Bound states of a waveguide junction with four leads

· ← A · · · · ·
· · B · · C · ·
· · D E F G H ·
· I J · K · L →
← M · · · · ↓ ·

A to M are unit squares. Each arrow continues its row or column to infinity. With hard walls, bound the eigenvalues λₙ of −∇² below the continuum.

Bounds are rounded outwards (lower ones down, upper ones up). Gaps and binding energies come from the printed numbers.

The leads are 1 wide, so the continuum's edge is π² = 9.869604. Hersch's method gives each shared border its own number p, and adds p∫ψ² over that border to the energy on one side and −p∫ψ² on the other, which changes nothing in total. Each piece then separates into intervals with these Robin coefficients at their ends (∞ at walls), and λ₁ is at least the lowest piece's level. The table gives each interval's two coefficients and its ground state, with rounded constants and coordinates measured within the piece, and adds up the exact levels, each rounded down.

piece | x ends: ground state | y ends: ground state | level ≥
A | (2.04, ∞): sin(2.30(1−x)) | (−0.8, ∞): sin(0.759(1−y)) | 5.27 + 0.57 = 5.84
B | (∞, ∞): sin(πx) | (−2, 0.8): cosh(2.03(1−y) + 0.42) | 9.86 − 4.13 = 5.73
C | (∞, ∞): sin(πx) | (−2.1, ∞): sinh(2.03(1−y)) | 9.86 − 4.12 = 5.74
D | (∞, 1.5): sin(2.17x) | (−0.1, 2): sin(1.01(1−y) + 0.47) | 4.72 + 1.01 = 5.73
E | (−1.5, −1.6): cosh(2.02x − 0.95) | (∞, ∞): sin(πy) | −4.10 + 9.86 = 5.76
F | (1.6, −0.4): sin(0.630x + 0.38) | (2.1, ∞): sin(2.31(1−y)) | 0.39 + 5.33 = 5.72
G | (0.4, 0): cos(0.593(1−x)) | (∞, 2.1): sin(2.31y) | 0.35 + 5.33 = 5.68
H | (0, ∞): cos(πx/2) | (0.4, ∞): sin(1.79(1−y)) | 2.46 + 3.20 = 5.66
I | (∞, −0.3): sin(1.35x) | (0.8, ∞): sin(1.96(1−y)) | 1.82 + 3.83 = 5.65
J | (0.3, ∞): sin(1.74(1−x)) | (∞, 0.1): sin(1.63y) | 3.03 + 2.66 = 5.69
K | (∞, ∞): sin(πx) | (∞, −2.1): sinh(2.03y) | 9.86 − 4.12 = 5.74
L | (∞, 2.04): sin(2.30x) | (2.04, −0.4): sin(0.725y + 0.34) | 5.27 + 0.52 = 5.79
M | (2.04, ∞): sin(2.30(1−x)) | (∞, −0.8): sin(0.759y) | 5.27 + 0.57 = 5.84

The leads at A, L and M, with p = −2.04, have π² − 2.04² ≥ 5.70. So λ₁ ≥ 5.65.

Cutting off a lead 1.5 widths down with a Robin wall of coefficient κ leaves a tail that costs at least its threshold minus κ². So λₙ is at least the smaller of that and the cut region's n-th level, which finite elements bound by Lehmann–Goerisch. The same functions, with tails that decay at the rate κ, give upper bounds. Binding is the edge minus the upper bound.

n | κ | lower | upper | binding/edge | gap/binding
1 | 1.684 | 7.03132 | 7.03155 | 28.8% | 0.0081%
2 | 1.551 | 7.46167 | 7.46200 | 24.4% | 0.014%
3 | 1.406 | 7.89119 | 7.89183 | 20.0% | 0.032%
4 | 1.111 | 8.63277 | 8.63297 | 12.5% | 0.016%
5 | 0.7594 | 9.29245 | 9.29271 | 5.85% | 0.045%
6 | 0.6347 | 9.46619 | 9.46655 | 4.08% | 0.089%

Neumann cuts at the arrows' tails leave level 7 at or above 10.95, so exactly six levels lie below the edge. The maps give the trial probabilities in percent (uncertified), with the sign of ψ, or ± where both signs matter.

n = 1, with 3% in the leads:
 · <1  ·  ·  ·  ·
 · <1  ·  ·  5  ·
 ·  3  4 23 33 14
<1  1  ·  3  · 11
<1  ·  ·  ·  ·  ·

n = 2, with 3% in the leads:
  ·  +1   ·   ·   ·   ·
  ·  +5   ·   ·  <1   ·
  · +38  +9  <1  −2  −3
+10 +20   ·  <1   ·  −5
 +4   ·   ·   ·   ·   ·

n = 3, with 18% in the leads:
  ·  <1   ·   ·   ·   ·
  ·  <1   ·   ·  −1   ·
  ·  +2  −2 −19  −6  +6
 +2  +3   ·  −4   · +36
 +1   ·   ·   ·   ·   ·

n = 4, with 12% in the leads:
  ·  −4   ·   ·   ·   ·
  ·  −7   ·   ·  <1   ·
  · −13  −5  <1  +2  <1
+24  +4   ·  <1   ·  −1
+28   ·   ·   ·   ·   ·

n = 5, with 27% in the leads:
  · +32   ·   ·   ·   ·
  · +11   ·   ·  +2   ·
  ·  ±1  −4  −7  +8  +3
 <1  <1   ·  −2   ·  −2
 +1   ·   ·   ·   ·   ·

n = 6, with 21% in the leads:
  · +11   ·   ·   ·   ·
  ·  +2   ·   ·  −4   ·
  ·  −5  ±3 +18 −13  −6
 +1  −2   ·  +6   ·  +4
 +4   ·   ·   ·   ·   ·